Ising model on the spinel cation lattice, with J₁, J₂, J₃, J₄, J₅′ and J₆

The infinite spinel cation lattice has sites (1,1,−3), (3,−1,−1) of type A and (0,0,0), (2,2,0), (2,0,2), (0,2,2) of type B, repeated with periods (4,4,0), (4,0,4) and (0,4,4), with metric R² = x² + y² + z². Each site has a spin σ = ±1, and H = Σ J σᵢσⱼ, counting each pair once, with couplings labelled by symmetry class.

class | R² | example | pairs per site
1 | 8 | (0,0,0) to (2,2,0), B–B | 2
2 | 11 | (−3,1,1) to (0,0,0), A–B | 4
3 | 12 | (−1,3,−1) to (−3,1,1), A–A | 2/3
4 | 24 | (0,0,0) to (4,−2,2), B–B | 4
5′ | 27 | (3,3,3) to (0,0,0), A–B, Δz = ±3 | 4/3
6 | 32 | (1,−3,1) to (−3,1,1), A–A | 2

Bound the ground-state energy per site, E₀, for (J₁, J₂, J₃, J₄, J₅′, J₆) = (−12, −2, 10, −1, −5, 10) and (12, 11, 9, −2, 3, 7).

With spatial averages C = ⟨σᵢσⱼ⟩, the energy per site is E = 2J₁C₁ + 4J₂C₂ + (2/3)J₃C₃ + 4J₄C₄ + (4/3)J₅′C₅′ + 2J₆C₆. An inequality that holds in every state of a small cluster can be averaged over all the cluster's symmetry images. That makes it a linear constraint on these moments in any configuration, periodic or not. Below, a, b, c, … are the values on a cluster's sites, in order, and brackets give the classes of their pairs. Each step adds a constraint that the last optimum violates, and minimizes E again. The steps were picked from a wider search, with the final certificate known.

For (−12, −2, 10, −1, −5, 10), E = −24C₁ − 8C₂ + (20/3)C₃ − 4C₄ − (20/3)C₅′ + 20C₆. Term by term, E ≥ −208/3 at the moments (C₁, C₂, C₃, C₄, C₅′, C₆) = (1, 1, −1, 1, 1, −1).
On the equilateral triangle a (1,1,−3), b (1,−3,1), c (−3,1,1) [all pairs in class 6], ⟨(a+b+c)²⟩ = 3 + 6C₆ ≥ 1, as the sum is odd, so L₁ = 1 + 3C₆ ≥ 0. It was −2 at the last optimum; now linear programming gives E ≥ −56 at (1, 1, −1, 1, 1, −1/3).
On the triangle a (−1,3,−1), b (0,0,0), c (−3,1,1) [ab, bc in class 2; ac in 3], (a−b+c)² ≥ 1 gives L₂ = 1 − 2C₂ + C₃ ≥ 0. It was −2; now E ≥ −48 at (1, 0, −1, 1, 1, −1/3).
On (0,0,0), (2,2,0), (−1,−1,3) [ab in 1; ac in 2; bc in 5′], (a−b+c)² ≥ 1 gives L₃ = 1 − C₁ + C₂ − C₅′ ≥ 0. It was −1; now E ≥ −128/3 at (1, 1, 1, 1, 1, −1/3).
On (0,0,0), (1,−3,1), (−3,1,1) [ab, ac in 2; bc in 6], (b+c−a)² ≥ 1 gives L₄ = 1 − 2C₂ + C₆ ≥ 0. It was −4/3; now E ≥ −376/9 at (1, 1/3, −1/3, 1, 1/3, −1/3).
On the centred tetrahedron a (5,−3,−3), b (1,1,−3), c (3,−1,−1), d (1,−3,1), e (5,1,1) [ac, bc, cd, ce in 3; ab, ad, ae, bd, be, de in 6], ⟨(a+b+c+d+e)²⟩ = 5 + 8C₃ + 12C₆ ≥ 1, so L₅ = 1 + 2C₃ + 3C₆ ≥ 0. It was −2/3; now E ≥ −356/9 at (1, 1/3, 0, 1, 1/3, −1/3).
On a (−3,−3,−3), b (1,1,−3), c (0,0,0), d (1,−3,1), e (−3,1,1) [bc, cd, ce in 2; ac in 5′; ab, ad, ae, bd, be, de in 6], ⟨(a+b−c+d+e)²⟩ = 5 − 6C₂ − 2C₅′ + 12C₆ ≥ 1, so L₆ = 2 − 3C₂ − C₅′ + 6C₆ ≥ 0. It was −4/3; now E ≥ −112/3 at (1, 1/3, −1/3, 1, 1/3, −1/9).
On a (1,1,−3), b (3,−1,−1), c (0,0,0), d (2,2,0), e (1,−3,1), f (5,1,1), g (0,2,2) [cd, cg, dg in 1; ac, ad, bc, bd, ce, df in 2; ab, be, bf in 3; ag, cf, de, eg, fg in a further class 5, with R² = 27; bg in 5′; ae, af, ef in 6], ⟨(a+2b−c−2d+e+f+g)²⟩ = 13 − 2C₁ − 24C₂ + 12C₃ + 4C₅′ + 6C₆ ≥ 1, so L₇ = 6 − C₁ − 12C₂ + 6C₃ + 2C₅′ + 3C₆ ≥ 0. It was −2/3; now E ≥ −776/21 at (1, 2/7, −2/7, 1, 2/7, −1/7).
On a (1,1,−3), b (3,−1,−1), c (0,0,0), d (2,2,0), e (1,−3,1), f (5,1,1), g (2,0,2), add these lines, whose means follow the arrows:
  −2(cd + cg + dg) → −6C₁
  −2(bc + bd + bg) − 3(ac + ad + ce + df + eg + fg) → −24C₂
  6(ab + be + bf) → 18C₃
  6(ae + af + ef) → 18C₆
Over 2⁷ states the least sum is −18, so L₈ = 3 − C₁ − 4C₂ + 3C₃ + 3C₆ ≥ 0. It was −3/7; now E ≥ −544/15 at (1, 1/5, −1/5, 1, 1/5, −1/5).
The certificate is E + 544/15 = (23/5)L₃ + (14/15)L₅ + (31/15)L₆ + (8/5)L₈ + (89/5)(1 − C₁) + 4(1 − C₄), in which no term is negative. From above, a search of periodic cells suggests σ = −1 only where 2x + z ≡ 1, 5 mod 10 (30-site cell). Per cell 0 of 60, 48 of 120, 12 of 20, 0 of 120, 16 of 40 and 36 of 60 pairs are antiparallel, which matches the optimum, so E₀ = −544/15.
Relative to the ordering energy (a uniformly random configuration’s energy minus this one’s), 544/15, the gap went 91%, 54%, 32%, 18%, 15%, 9.1%, 2.9%, 1.9%, 0, and dropping one constraint reopens it to 11% (L₃), 1.7% (L₅), 7.0% (L₆) or 1.9% (L₈). For general couplings the multipliers are (3J₂ + 2J₃ − 19J₅′ − 4J₆)/15 on L₃, (18J₂ + 2J₃ + 6J₅′ + 6J₆)/15 on L₅, (4J₆ − 3J₂ − 2J₃ − J₅′)/15 on L₆, (2J₃ − 12J₂ − 4J₅′ − 4J₆)/15 on L₈, (9J₂ + 23J₅′ + 8J₆ − 30J₁ − 4J₃)/15 on (1 − C₁) and −4J₄ on (1 − C₄). Varying J₅′ alone, the proof holds for −22/3 ≤ J₅′ ≤ −26/19.

For (12, 11, 9, −2, 3, 7), E = 24C₁ + 44C₂ + 6C₃ − 8C₄ + 4C₅′ + 14C₆. With L₁ to L₈, E ≥ −254/3 at (−1, −1, 0, 1, −1, −1/3).
On (0,0,0), (2,2,0), (4,−2,2) [ab in 1; ac, bc in 4], (a+b−c)² ≥ 1 gives L₉ = 1 + C₁ − 2C₄ ≥ 0. It was −2; now E ≥ −230/3 at (−1, −1, 0, 0, −1, −1/3).
On a (1,1,−3), b (3,−1,−1), c (−1,3,−1), d (0,0,0), e (2,2,0) [de in 1; ad, ae, bd, be, cd, ce in 2; ab, ac in 3; bc in 6], ⟨(a+b+c+d+e)²⟩ = 5 + 2C₁ + 12C₂ + 4C₃ + 2C₆ ≥ 1, so L₁₀ = 2 + C₁ + 6C₂ + 2C₃ + C₆ ≥ 0. It was −16/3; now E ≥ −416/9 at (−1, −4/9, 1, 0, −1, −1/3).
On the sites of L₅, ⟨(a+b−c+d+e)²⟩ = 5 − 8C₃ + 12C₆ ≥ 1, so L₁₁ = 1 − 2C₃ + 3C₆ ≥ 0. It was −2; now E ≥ −376/9 at (−1, −5/9, 1, 0, −1, 1/3).
On a (3,−1,−1), b (−1,3,−1), c (0,0,0), d (2,2,0), e (2,0,2), f (0,2,2), g (−1,−1,3) [cd, ce, cf, de, df, ef in 1; ac, ad, ae, bc, bd, bf, cg, eg, fg in 2; af, be, dg in 5′; ab, ag, bg in 6], ⟨(a+b+c+d+e+f+g)²⟩ = 7 + 12C₁ + 18C₂ + 6C₅′ + 6C₆ ≥ 1, so L₁₂ = 1 + 2C₁ + 3C₂ + C₅′ + C₆ ≥ 0. It was −10/3; now E ≥ −1786/75 at (−13/25, −17/75, 2/25, 6/25, 1, −7/25).
On a (0,−4,−4), b (4,0,−4), c (5,−3,−3), d (1,1,−3), e (6,0,−2), f (4,2,−2), g (3,−1,−1), k (4,−4,0), l (6,−2,0), m (0,0,0), o (2,2,0), p (1,−3,1), r (5,1,1), s (4,−2,2), t (2,0,2), add:
  be + bf + ef + kl + ks + ls + mo + mt + ot → 9C₁
  bc + bd + bg + ce + ck + cl + df + dm + do + eg + er + fg + fr + gk + gl + gm + go + gs + gt + kp + lr + mp + or + ps + pt + rs + rt → 27C₂
  2(cg + dg + gp) → 6C₃
  −3ag → −3C₅′
  5(cr + dr + pr) + 4(cd + cp + dp) → 27C₆
  br + cf + cs + de + dt + kr + lp + mr + op − 3(ac + ad + ap) → 0, in class 5
Over 2¹⁵ states the least sum is −18, so L₁₃ = 6 + 3C₁ + 9C₂ + 2C₃ − C₅′ + 9C₆ ≥ 0. It was −24/25; now E ≥ −494/21 at (−3/7, −1/3, 2/7, 2/7, 1, −1/7).
On a (2,−2,−4), b (4,0,−4), c (5,−3,−3), d (1,1,−3), e (2,−4,−2), f (0,−2,−2), g (6,0,−2), k (4,2,−2), l (3,−1,−1), m (4,−4,0), o (6,−2,0), p (0,0,0), r (2,2,0), s (1,−3,1), t (5,1,1), u (4,−2,2), v (2,0,2), add:
  3(ab + ae + af + bg + bk + ef + em + fp + gk + go + kr + mo + mu + ou + pr + pv + rv + uv) → 54C₁
  3(ac + ad + al + bc + bd + bl + ce + cg + cm + co + df + dk + dp + dr + el + es + fl + fs + gl + gt + kl + kt + lm + lo + lp + lr + lu + lv + ms + ot + ps + rt + su + sv + tu + tv) → 108C₂
  5(cl + dl + ls + lt) → 20C₃
  cd + cs + ct + ds + dt + st → 6C₆
Over 2¹⁷ states the least sum is −44, so L₁₄ = 22 + 27C₁ + 54C₂ + 10C₃ + 3C₆ ≥ 0. It was −36/7; now E ≥ −265/12 at (−1/4, −7/24, 1/8, 3/8, 5/8, −1/4).
The certificate is E + 265/12 = 4L₉ + (83/48)L₁₀ + (145/216)L₁₁ + (109/24)L₁₂ + (13/24)L₁₃ + (121/432)L₁₄. Take σ = −1 only at (2,0,−6), (1,1,−3), (3,−1,−1), (−2,−2,0), (0,0,0), (8,0,0), (5,1,1), (4,−2,2), (0,2,2), (3,3,3), (2,−2,4), (1,1,5), (−2,0,6), (3,−1,7), with periods (0,8,0), (8,4,4), (−4,4,8) (30-site cell). Per cell 36 of 60, 80 of 120, 8 of 20, 40 of 120, 8 of 40 and 36 of 60 pairs are antiparallel, and the moments are (−1/5, −1/3, 1/5, 1/3, 3/5, −1/5), so −265/12 ≤ E₀ ≤ −64/3. The gap, 4·(2/15) + (13/24)·(2/5) = 3/4, comes from L₉ = 2/15 and L₁₃ = 2/5. The search did not close it.
Relative to the ordering energy, 64/3, the gap went 297%, 259%, 117%, 96%, 12%, 10%, 3.5%, and dropping one constraint widens it to 28% (L₉), 13% (L₁₀), 5.1% (L₁₁), 36% (L₁₂), 5.2% (L₁₃) or 10% (L₁₄). The simpler choice of σ = −1 only at (1,1,−3), (−1,3,−1), (−2,−2,0), (0,0,0), (5,1,1), (4,−2,2), (2,0,2), (3,3,3), (−2,2,4), (0,4,4), (0,−2,6), (−2,0,6), with periods (8,0,0), (0,8,0), (4,4,8) (24-site cell) has moments (−1/3, −1/6, 0, 1/3, 1/2, −1/3), so the certificate's nonzero terms are L₁₀ = 1/3 and L₁₄ = 3, and it lies (83/48)·(1/3) + (121/432)·3 = 17/12 above the lower bound.

The searches whose results were kept took 3 s.